Spin-1 Ising chain, with J₁, J₂, K₂, D and h

An infinite chain has spins S = 0 or ±1. The energy is the sum over i of w = J₁Sᵢ₋₁Sᵢ + J₂Sᵢ₋₂Sᵢ + K₂Sᵢ₋₂²Sᵢ² + DSᵢ² − hSᵢ. Bound the least energy per site, E₀, over all sequences, for (J₁, J₂, K₂, D, h) = (5, −2, 5, 2, 1), (2, 2, −2, −2, 3) and (2, 2, 1, 1, 1).

A sequence is a walk v → v′ on 9 states, the last two symbols, and w(x) is the cost of appending x. For any function u, u(v′) − u(v) telescopes, so E₀ ≥ min [w + u(v′) − u(v)] over all steps. Any cycle's mean cost is an upper bound, and the best u reaches the minimum mean cycle.

For (5, −2, 5, 2, 1), no step is cheaper than appending + to 0−, so E₀ ≥ −5 + 2 − 1 = −4. Let fₖ(v) = min [w + fₖ₋₁(v′)], with f₀ = 0, be the least cost of k steps from v.

v | w(+) | w(0) | w(−) | f₁ | f₂ | f₃ | f₄
++ | 9 | 0 | 5 | 0 | 0 | 0 | −1
+0 | 4 | 0 | 10 | 0 | 0 | −1 | −2
+− | −1 | 0 | 15 | −1 | −1 | −1 | −1
0+ | 6 | 0 | −2 | −2 | −3 | −3 | −3
00 | 1 | 0 | 3 | 0 | −1 | −2 | −2
0− | −4 | 0 | 8 | −4 | −4 | −4 | −4
−+ | 13 | 0 | 1 | 0 | 0 | 0 | −1
−0 | 8 | 0 | 6 | 0 | 0 | −1 | −2
−− | 3 | 0 | 11 | 0 | 0 | 0 | −1

Cutting the walk into free pieces of k steps gives E₀ ≥ min fₖ/k = −4, −2, −4/3, −1. Karp's algorithm finds the cycle (+00+−), which gives E₀ ≤ −2/5, leaving gaps of 32%, 14%, 8.2%, 5.3%. Gaps are relative to the full range of the energy per site, from the minimum to the maximum mean cycle, 57/5. Take u = min [fₖ + (2/5)k] over k = 0 to 4. Then no excess Δ = w + u(v′) − u(v) + 2/5 is negative:

v | u | Δ(+) | Δ(0) | Δ(−)
++ | 0 | 47/5 | 0 | 24/5
+0 | −2/5 | 13/5 | 0 | 36/5
+− | −3/5 | 0 | 3/5 | 16
0+ | −11/5 | 43/5 | 11/5 | 0
00 | −4/5 | 0 | 2/5 | 3/5
0− | −18/5 | 0 | 18/5 | 12
−+ | 0 | 67/5 | 0 | 4/5
−0 | −2/5 | 33/5 | 0 | 16/5
−− | 0 | 17/5 | 0 | 57/5

Δ vanishes along +− → −+ → +0 → 00 → 0+ → +−, which repeats (+00+−), so E₀ = (J₂ + K₂ + 3D − 2J₁ − h)/5 = −2/5. No other cycle ties. A cheapest fault, …(+00+−) +000+− (+00+−)…, pays 2/5 on 00 → 00. Now vary h ≥ 0 alone. As E₀ is concave, certificates at the crossings and limits (not shown) prove the whole table.

a ground state | E₀ | range
(+00−) | −1/4 | 0 ≤ h ≤ 1/4
(+00+−) | (−1 − h)/5 | 1/4 ≤ h ≤ 13/2
(+00) | (2 − h)/3 | 13/2 ≤ h ≤ 19/2
(++00) | (9 − 2h)/4 | 19/2 ≤ h ≤ 21/2
(++0) | (12 − 2h)/3 | 21/2 ≤ h ≤ 18
(+) | 10 − h | h ≥ 18

For (2, 2, −2, −2, 3), no step is cheaper than appending + to −−, so E₀ ≥ −2 − 2 − 2 − 2 − 3 = −11.

v | w(+) | w(0) | w(−) | f₁ | f₂ | f₃ | f₄
++ | −3 | 0 | −5 | −5 | −12 | −19 | −24
+0 | −5 | 0 | −3 | −5 | −10 | −17 | −22
+− | −7 | 0 | −1 | −7 | −14 | −19 | −26
0+ | −3 | 0 | −1 | −3 | −8 | −15 | −22
00 | −5 | 0 | 1 | −5 | −8 | −13 | −20
0− | −7 | 0 | 3 | −7 | −14 | −19 | −26
−+ | −7 | 0 | −1 | −7 | −12 | −19 | −26
−0 | −9 | 0 | 1 | −9 | −12 | −17 | −24
−− | −11 | 0 | 3 | −11 | −18 | −23 | −30

So E₀ ≥ min fₖ/k = −11, −9, −23/3, −15/2. Karp's algorithm finds the cycle (++−), which gives E₀ ≤ −19/3, leaving gaps of 50%, 29%, 14%, 13%. Gaps are relative to the full range, 28/3. Take u = min [fₖ + (19/3)k] over k = 0 to 4. Then no excess Δ = w + u(v′) − u(v) + 19/3 is negative:

v | u | Δ(+) | Δ(0) | Δ(−)
++ | 0 | 10/3 | 19/3 | 0
+0 | 0 | 4/3 | 19/3 | 2
+− | −4/3 | 0 | 5 | 4/3
0+ | 0 | 10/3 | 19/3 | 4
00 | 0 | 4/3 | 19/3 | 6
0− | −4/3 | 0 | 5 | 16/3
−+ | −2/3 | 0 | 7 | 14/3
−0 | −8/3 | 0 | 9 | 26/3
−− | −16/3 | 0 | 9 | 28/3

Δ vanishes along +− → −+ → ++ → +−, which repeats (++−), so E₀ = (3K₂ + 3D − J₁ − J₂ − h)/3 = −19/3. No other cycle ties. A cheapest fault, …(++−) −++− (++−)…, pays 4/3 on +− → −−. Now vary h ≥ 0 alone.

a ground state | E₀ | range
(++−−) | −6 | 0 ≤ h ≤ 2
(++−) | (−16 − h)/3 | 2 ≤ h ≤ 8
(+) | −h | h ≥ 8

For (2, 2, 1, 1, 1), no step is cheaper than appending + to −−, so E₀ ≥ −2 − 2 + 1 + 1 − 1 = −3.

v | w(+) | w(0) | w(−) | f₁ | f₂ | f₃ | f₄
++ | 5 | 0 | −1 | −1 | −1 | −2 | −2
+0 | 3 | 0 | 1 | 0 | −1 | −1 | −1
+− | 1 | 0 | 3 | 0 | −1 | −1 | −1
0+ | 2 | 0 | 0 | 0 | 0 | −1 | −1
00 | 0 | 0 | 2 | 0 | 0 | 0 | −1
0− | −2 | 0 | 4 | −2 | −2 | −2 | −3
−+ | 1 | 0 | 3 | 0 | 0 | −1 | −1
−0 | −1 | 0 | 5 | −1 | −1 | −1 | −2
−− | −3 | 0 | 7 | −3 | −3 | −3 | −4

So E₀ ≥ min fₖ/k = −3, −3/2, −1, −1. Karp's algorithm finds the cycle (+0−), which gives E₀ ≤ −1/3, leaving gaps of 36%, 16%, 9.1%, 9.1%. Gaps are relative to the full range, 22/3. Take u = min [fₖ + (1/3)k] over k = 0 to 4. Then no excess Δ = w + u(v′) − u(v) + 1/3 is negative:

v | u | Δ(+) | Δ(0) | Δ(−)
++ | −1 | 16/3 | 1 | 0
+0 | −1/3 | 11/3 | 2/3 | 0
+− | −1/3 | 5/3 | 0 | 1
0+ | 0 | 4/3 | 0 | 0
00 | 0 | 1/3 | 1/3 | 2/3
0− | −5/3 | 0 | 4/3 | 10/3
−+ | 0 | 1/3 | 0 | 3
−0 | −2/3 | 0 | 1 | 13/3
−− | −8/3 | 0 | 7/3 | 22/3

Δ vanishes along 0− → −+ → +0 → 0−, which repeats (+0−), so E₀ = (K₂ + 2D − J₁ − J₂)/3 = −1/3. The only other such cycle, (+−0), shares no state with it, so there is no residual entropy. Now vary J₂ alone.

a ground state | E₀ | range
(+−) | J₂ | J₂ ≤ −1/4
(+00+−) | (J₂ − 1)/5 | −1/4 ≤ J₂ ≤ 1
(+0−) | (1 − J₂)/3 | 1 ≤ J₂ ≤ 11/5
(++−0+0−) | (6 − 4J₂)/7 | 11/5 ≤ J₂ ≤ 8/3
(++−−) | 2 − J₂ | J₂ ≥ 8/3